Boundary terms in a cluster bound for the attractive Hubbard model on a chain with triangles and four sites per cell at n = 5/4

Spin-½ electrons move on an infinite one-dimensional lattice with sites A, B, C and D in each cell. Each cell's bonds, with the far end's cell offset in brackets, are of three types:
  α: A–B, A–B(1)
  β: B–C, B–D
  γ: C–D
Coordination numbers are 2 for A, C and D, and 4 for B.

  H = −Σ_bonds t T_ij + Σ_sites U d_i,

with T_ij = Σ_σ (c†_iσ c_jσ + h.c.), n_i = n_i↑ + n_i↓ and d_i = n_i↑ n_i↓. Here t = 1 and U = −6. There are n = 5/4 electrons per site, or 5 per cell, and e is the ground-state energy per site.

Take the cluster A0 B0 C0 D0 B1, with sites numbered 1 to 5 in that order. Sites are named by position, so B1 is site B of cell 1. Which equalities between the means of equivalent operators raise its lower bound on e most, starting from equal weights?

Bounds are rounded outwards (lower ones down, upper ones up). Gaps and percentages come from the printed numbers.

Averaging a ground state over the lattice's symmetries keeps its energy and gives equivalent terms equal means. The equivalent sites are C ~ D. So if a cluster operator h has the same total coefficient, for each type of term, as one cell of H − μ Σ n_i, then 4e − 5μ = ⟨h⟩, which is at least the lowest level λ of h over all sectors of particle number and Sᶻ. Each bound has its own best μ, and a cluster's means refer to a mixture of the lowest states of h with the right density. The cluster has the bonds α 12 15, β 23 24, γ 34. Equal weights give
  h = −(T_12 + T_15 + T_23 + T_24 + T_34) − 6(d_1 + d_3 + d_4) − 3(d_2 + d_5) − μ[(n_1 + n_3 + n_4) + 0.5(n_2 + n_5)],
and e ≥ −4.2899 at μ ≈ −2.65. The largest sector has 100 states. Some of the means that should agree are (uncertified)
  d_2 0.255, d_5 0.392;
  T_12 0.786, T_15 1.008;
  n_2 0.696, n_5 0.891.

Upper bounds come from trial states. Uncorrelated sites, filled at random so as to minimize just the on-site terms, have energy −3.75. A BCS state (on-site pair amplitudes up to 0.42) gives e ≤ −4.1227. Matrix-product states of bond dimension 16, 40 and 100 give e ≤ −4.1786, −4.1812 and −4.1815. A gap is the distance from a lower bound to −4.1815, relative to the energy −3.75 + 4.1815 = 0.4315 gained over the uncorrelated sites.

If operators F and G are equivalent in the lattice, a multiple of F − G may be added to h, and the best one forces ⟨F⟩ = ⟨G⟩. Below, operators are averaged over the permutations generated by (3 4). We write P_ij = c†_i↑ c†_i↓ c_j↓ c_j↑ + h.c., X_ij = Σ_σ (c†_iσ c_jσ + h.c.) n_i,−σ, Y_ij = Σ_σ (c†_iσ c_jσ + h.c.)(n_i,−σ − n_j,−σ)² and R_kij = c†_k↑ c†_k↓ (c_i↓ c_j↑ + c_j↓ c_i↑) + h.c. For the five types of operator whose means disagree most, among simple ones on up to three orbitals, imposing just the most violated relation gives
  Y_15 − Y_12, with mean 0.275: e ≥ −4.2886;
  P_15 − P_12, with mean 0.223: e ≥ −4.2880;
  T_15 − T_12, with mean 0.222: e ≥ −4.2890;
  n_5 − n_2, with mean 0.195: e ≥ −4.2890;
  d_5 − d_2, with mean 0.137: e ≥ −4.2882.
Each step below makes such trials and keeps the best, reoptimizing all coefficients. An arrow is a translation, and ~ another symmetry.
step | F | G | their sites | ⟨F⟩, ⟨G⟩ before | both after | lower bound | its rise as a share of the starting gap
1 | P_15 | P_12 | A0 B1 ~ A0 B0 | 0.565, 0.342 | 0.446 | −4.2880 | 1.8%
2 | n_1 d_5 | n_1 d_2 | A0 B1 ~ A0 B0 | 0.656, 0.233 | 0.252 | −4.2810 | 6.5%
3 | n_1 n_2 | n_1 n_5 | A0 B0 ~ A0 B1 | 0.761, 0.602 | 0.723 | −4.2617 | 18%
4 | Y_15 | Y_12 | A0 B1 ~ A0 B0 | 1.013, 0.708 | 0.825 | −4.2545 | 6.6%
5 | n_2 d_5 | n_5 d_2 | B0 B1 ~ B1 B0 | 0.356, 0.343 | 0.352 | −4.2537 | 0.7%
6 | X_25 | X_52 | B0 B1 ~ B1 B0 | −0.106, −0.120 | −0.110 | −4.2530 | 0.6%
7 | R_512 | R_215 | B1 A0 B0 ~ B0 A0 B1 | −0.049, −0.072 | −0.059 | −4.2526 | 0.4%
8 | X_51 | X_21 | B1 A0 ~ B0 A0 | 0.387, 0.383 | 0.384 | −4.2525 | 0.1%
9 | d_5 T_12 | d_2 T_15 | B1 A0 B0 ~ B0 A0 B1 | 0.372, 0.367 | 0.369 | −4.2525 | 0%

Steps 1, 2, 3, 4, 5, 6, 7, 8 and 9 bring in operators that h did not contain. Rounded to three decimals, the final certificate, at μ = −2.681, adds to h
  0.055(P_15 − P_12) + 1.333(n_1 d_5 − n_1 d_2) + 0.702(n_1 n_2 − n_1 n_5) + 0.194(Y_15 − Y_12) + 0.875(n_2 d_5 − n_5 d_2) + 0.457(X_25 − X_52) + 0.154(R_512 − R_215) + 0.109(X_51 − X_21) + 0.033(d_5 T_12 − d_2 T_15).
With 0, 1, 2, … electrons the lowest levels are about 0.00, −0.18, −2.54, −2.25, −3.605, −3.604, −3.605, −3.605, −3.52, −3.26, −2.55. The proved minimum gives e ≥ [−3.6050 − 2.681 × 5]/4 = −4.2525.

Optimizing the weights of H's terms imposes 3 relations and gives −4.2537. Whole families, with S_i the spin at i and S_ij = ½ c†_i σ c_j + h.c. (σ being the Pauli matrices), add to that:
family | more relations | lower bound | share of that gap closed
+ X_ij | 3 | −4.2524 | 1.8%
+ Y_ij | 1 | −4.2525 | 1.7%
+ S_i·S_j | 1 | −4.2526 | 1.5%
+ d_i d_j | 1 | −4.2528 | 1.2%
+ n_i d_j | 3 | −4.2528 | 1.2%
+ n_i n_j | 1 | −4.2530 | 1.0%
+ P_ij | 1 | −4.2531 | 0.8%
+ n_k S_i·S_j | 1 | −4.2534 | 0.4%
+ d_k S_i·S_j | 1 | −4.2534 | 0.4%
+ d_k T_ij | 1 | −4.2536 | 0.1%
+ the families on up to two orbitals together | 11 | −4.2519 | 2.5%
+ the families on up to three orbitals together | 17 | −4.2517 | 2.8%
The first eight families' largest mismatches at the optimized weights are X_21 0.402 against X_51 0.379; Y_15 0.841 against Y_12 0.820; S_1·S_2 −0.057 against S_1·S_5 −0.065; d_1 d_5 0.138 against d_1 d_2 0.114; n_1 d_5 0.315 against n_1 d_2 0.276; n_1 n_5 0.822 against n_1 n_2 0.761; P_12 0.486 against P_15 0.431; n_5 S_1·S_2 −0.056 against n_2 S_1·S_5 −0.066.
The families n_k T_ij, R_kij and S_k·S_ij, with three relations in all, gain next to nothing alone and have no row. The last row took 0.1 s from a warm start, and the nine chosen relations reach 98% of its gain over their starting point.

The gap 0.0702 of the best bound splits among the terms of H by the difference of their uncertified means:
term | coefficient per site | mean in the bound | in the best trial state | part of the gap
d_i on A | −1.5 | 0.60762 | 0.80765 | −0.3000
d_i on B | −1.5 | 0.33427 | 0.23482 | 0.1492
d_i on C and D | −3 | 0.65829 | 0.61607 | 0.1267
T_ij on α bonds | −0.5 | 0.93802 | 0.64038 | 0.1488
T_ij on β bonds | −0.5 | 0.55722 | 0.62537 | −0.0341
T_ij on γ bonds | −0.25 | 0.46541 | 0.54720 | −0.0204

Result: −4.2517 ≤ e ≤ −4.1815, a gap of 16%. The lower bound comes from adding the families on up to three orbitals together, by a separate certificate that is not shown. The best mean-field energy found, −4.1227, is too high by 0.0588 to 0.1290.